Temple's bound with a proved gap for a 16-site piece of the square lattice in the Hubbard model

The sites, with one orbital each, lie on a square grid:

 1   2   3       4
 5       6   7   8
 9  10  11  12  13
    14  15  16

The 20 nearest-neighbour bonds are 1–2–3, 6–7–8, 9–10–11–12–13, 14–15–16, 1–5, 3–6, 4–8, 5–9, 6–11, 7–12, 8–13, 10–14, 11–15 and 12–16. The Hamiltonian is H = −Σ tᵢⱼhᵢⱼ + U Σ nᵢ↑nᵢ↓, where hᵢⱼ = Σσ (c†ᵢσ cⱼσ + h.c.) hops along a bond. The hopping tᵢⱼ is 0.5 on the diagonals 2–5, 2–6, 3–7, 4–7, 5–10, 6–10, 6–12, 7–11, 7–13, 8–12, 9–14, 10–15, 11–14, 11–16, 12–15 and 13–16, and 1 on the other bonds, with U = 8.

With three electrons and total spin 1/2, this finite lattice model has 1,360 multiplets, with energies E₀ ≤ E₁ ≤ …. We bound E₀ from both sides, using only products of the Hamiltonian with vectors.

Bounds are rounded outwards: lower ones (including Temple's ρ) down, and upper ones (the mean energies) up. Differences and percentages come from the printed numbers.

Temple's inequality says that a state with mean energy m and variance σ² gives E₀ ≥ m − σ²/(ρ − m), provided that m < ρ ≤ E₁. It follows from ⟨(H − E₀)(H − ρ)⟩ ≥ 0. A Ritz value for E₁ is an upper bound, so it can't serve as ρ. But the repulsion is positive, so no level Eⱼ falls as U grows, and at U = 0 all are known. The one-electron levels are −4.0541, −2.5676, −2.1494, −1.4401, −1.1064, −0.3567, 0.0266, 0.3057, 0.7990, 1.1812, 1.2909, 1.4034, 1.5440, 1.6036, 1.6795 and 1.8403. Listing their occupations from the lowest up, the free doublets begin:

level | occupations | energy
E₀ | 21 | −10.6758
E₁ | 201 | −10.2576
E₂ | 2001 | −9.5483
E₃ | 20001 | −9.2146
E₄ | 12 | −9.1893
E₅–E₆ | 111 | −8.7711

The free E₁ gives ρ = −10.258, but at U = 8 the best trial state has m = −9.996215, which is above it. So start from E₂ ≥ −9.549 and raise U in steps, with the start and the steps planned from the numerical low spectrum up to the final U. Eⱼ ≥ x means that at most j levels lie below x, so finding i of them in a window under x leaves at most j − i below the window, there and at all larger U. Residuals verify each value to 10⁻⁴ (<0.01 s in all, without the planning).

U | known | eigenvalues found below that | conclusion
8 | E₂ ≥ −9.549 | −9.6603 | E₁ ≥ −9.661

So ρ = −9.661 is valid at U = 8. The trial states are Lanczos vectors grown from the free ground doublet, which has Σ⟨nᵢ↑nᵢ↓⟩ = 0.00005 + 0.0002 + 2×0.0005 + 0.001 + 0.011 + 0.025 + 0.008 + 0.002 + 0.018 + 0.035 + 0.038 + 2×0.007 + 0.012 + 0.004 ≈ 0.169, and so m ≈ −10.6758 + 8×0.169. The tridiagonal matrix begins with −9.32, 4.87, −3.02, 1.72, −1.91 on its diagonal and 3.00, 2.51, 4.18, 5.00 beside it. Lehmann's bound is Temple's for the vector of the same Krylov space that makes it highest. Widths are shares of the 0.673 that m gains in all.

Lanczos steps | m ≥ E₀ | σ² | ρ − m | Temple | width | Lehmann | width
0 | −9.323 | 8.99 | −0.338 | no bound | – | no bound | –
1 | −9.9309 | 0.248 | 0.2699 | −10.85 | 137% | −10.83 | 134%
2 | −9.968 | 0.100 | 0.307 | −10.30 | 49% | −10.20 | 34%
3 | −9.9798 | 0.0304 | 0.3188 | −10.076 | 14% | −10.046 | 9.8%
4 | −9.985 | 0.0180 | 0.324 | −10.041 | 8.3% | −10.015 | 4.5%
6 | −9.9902 | 0.00794 | 0.3292 | −10.015 | 3.7% | −9.9990 | 1.3%
8 | −9.9931 | 0.00628 | 0.3321 | −10.013 | 3.0% | −9.9967 | 0.53%
10 | −9.9952 | 0.00388 | 0.3342 | −10.007 | 1.8% | −9.9963 | 0.16%
12 | −9.99603 | 0.000807 | 0.33503 | −9.9985 | 0.37% | −9.99624 | 0.031%
15 | −9.996204 | 0.000047 | 0.335204 | −9.99635 | 0.022% | −9.996221 | 0.0025%
20 | −9.996215 | 0.00000076 | 0.335215 | −9.996218 | 0.00045% | −9.996217 | 0.00030%

Taking E₀ ≈ −9.996215, after two steps the upper bound is off by 0.028 and Temple's by 0.30. The inequality allows the admixed states to sit at ρ, 0.335 above E₀, while their typical excitation energy σ²/(m − E₀) is 0.100/0.028 ≈ 3.6. Temple's last bound is −9.996218, and Lehmann's best gives −9.996217 ≤ E₀ ≤ −9.996215. This doublet is nondegenerate, with the next at least 0.335215 higher.